Free energy of a mixed-spin Heisenberg cluster on a 2×4 square grid

Quantum spins a, d, e, h of size 1/2 and b, c, f, g of size 3/2 have H = ΣJ S·S′ = a·b + a·e + b·c + b·f + c·d + c·g + d·h + e·f + f·g + g·h. With ħ and Boltzmann's constant 1, bound F = −T ln Z at T = 3.

Bounds are rounded outwards (lower ones down, upper ones up), and the gaps between them come from the printed numbers.

There are 2⁴ × 4⁴ = 4096 states. With X = S(S + 1) = 3/4 and 15/4, the means mₙ of Hⁿ over them are m₁ = 0, m₂ = ΣJ²XX′/3 = (4×(3/4)×(15/4) + 2×(3/4)² + 4×(15/4)²)/3 = 183/8 and, with no triangles, m₃ = −ΣJ³XX′/6 = −(4×(3/4)×(15/4) + 2×(3/4)² + 4×(15/4)²)/6 = −183/16. Exact integer traces give the next ones as 49917/32, −40215/16, 41199351/256, −264610101/512.

Adding angular momenta, b·(a + c + f) ≥ −27/4, e·(a + f) ≥ −3/2, d·(c + h) ≥ −3/2 and g·(c + f + h) ≥ −27/4, so H ≥ −33/2. Parallel spins give the ceiling 25/2.

Z/4096 is the mean over the spectrum of φ(x) = exp(−(1/3)x), whose derivatives alternate in sign. A Gauss, Radau or Lobatto rule replaces the spectrum by a few weighted nodes with the same first K moments. It fixes none, one or both of those two ends as nodes, and the others are the roots of an orthogonal polynomial. By Hermite's remainder it overestimates Z if it has a node at −33/2, and otherwise underestimates it.
K = 2: Radau gives (61/787) φ(−33/2) + (726/787) φ(61/44) ≈ 18.966 + 0.581, so F ≥ −33.872.
   Radau gives 0.8723 φ(−183/100) + (183/1433) φ(25/2) ≈ 1.6054 + 0.0020, so F ≤ −26.377.
K = 3: Lobatto gives 0.03739 φ(−33/2) + 0.8824 φ(−427/978) + 0.08018 φ(25/2) ≈ 9.15 + 1.02 + 0.001, so F ≥ −31.912.
   Gauss, from the roots of 8x² + 4x − 183, gives 0.4739 φ((−1 − √367)/4) + 0.5261 φ((−1 + √367)/4) ≈ 2.542 + 0.116, so F ≤ −27.886.
K = 4: Radau, from the roots of 78446x² − 202700x − 1459059, gives 0.0144302 φ(−33/2) + 0.60776 φ(−3.2101) + 0.3778 φ(5.794) ≈ 3.5310 + 1.7719 + 0.0548, so F ≥ −29.989.
   Radau, from the roots of 68137x² + 308981x − 1055544, gives 0.2925 φ(−6.810) + 0.6701 φ(2.275) + 0.03740 φ(25/2) ≈ 2.831 + 0.314 + 0.001, so F ≤ −28.391.
K = 5: Lobatto, from the roots of x² + 1.4789x − 16.826, gives 0.007944 φ(−33/2) + 0.42134 φ(−4.9075) + 0.5440 φ(3.429) + 0.02669 φ(25/2) ≈ 1.944 + 2.163 + 0.173 + 0.0004, so F ≥ −29.316.
   Gauss, from the roots of x³ + 1.4277x² − 67.479x − 21.221, gives 0.1459 φ(−8.812) + 0.6603 φ(−0.3129) + 0.1938 φ(7.697) ≈ 2.752 + 0.733 + 0.015, so F ≤ −28.711.
K = 6: Radau, from the roots of x³ − 2.6368x² − 56.976x + 54.377, gives 0.004122 φ(−33/2) + 0.24236 φ(−6.8460) + 0.6188 φ(0.9285) + 0.1347 φ(8.554) ≈ 1.009 + 2.374 + 0.454 + 0.008, so F ≥ −28.994.
   Radau, from the roots of x³ + 6.8316x² − 42.974x − 104.94, gives 0.086535 φ(−10.065) + 0.5575 φ(−1.994) + 0.3392 φ(5.228) + 0.01678 φ(25/2) ≈ 2.479 + 1.084 + 0.059 + 0.0003, so F ≤ −28.814.

Twenty traces took 14 s. Gaps are relative to −T ln 4096 − F, which is 3.92 at the last row's midpoint, and some odd K are skipped.
K | F ≥ | F ≤ | gap
6 | −28.994 | −28.814 | 4.6%
7 | −28.911 | −28.859 | 1.3%
8 | −28.886 | −28.872 | 0.36%
9 | −28.8790 | −28.8759 | 0.079%
10 | −28.87761 | −28.87695 | 0.017%
12 | −28.877239 | −28.877214 | 0.00064%
14 | −28.87722532 | −28.87722467 | 1.7×10⁻⁵%
For the lower bound at K = 6, the bond-by-bond floor −43/2 gives −29.178, and the floor −16.09 from a certified diagonalization gives −28.983.

The susceptibility has χT = tr M²e^(−H/T)/Z, with M = ΣSᶻ. The same rules bound that trace, on the spectrum weighted by M², and it is divided by the opposite bound on Z. The mean of M² over all states is ΣX/3 = 6, that of M²H is (2/9)ΣJXX′ = 61/4, and higher powers of H give 1397/8, 32087/32, 408087/32, 5970141/64. With K = 12:
T | F ≥ | F ≤ | χT ≥ | χT ≤
12 | −100.780 | −100.779 | 4.854 | 4.855
6 | −51.861 | −51.860 | 3.937 | 3.938
3 | −28.878 | −28.877 | 2.636 | 2.637
3/2 | −19.66 | −19.64 | 1.37 | 1.41
3/4 | −17.09 | −16.69 | 0.33 | 1.50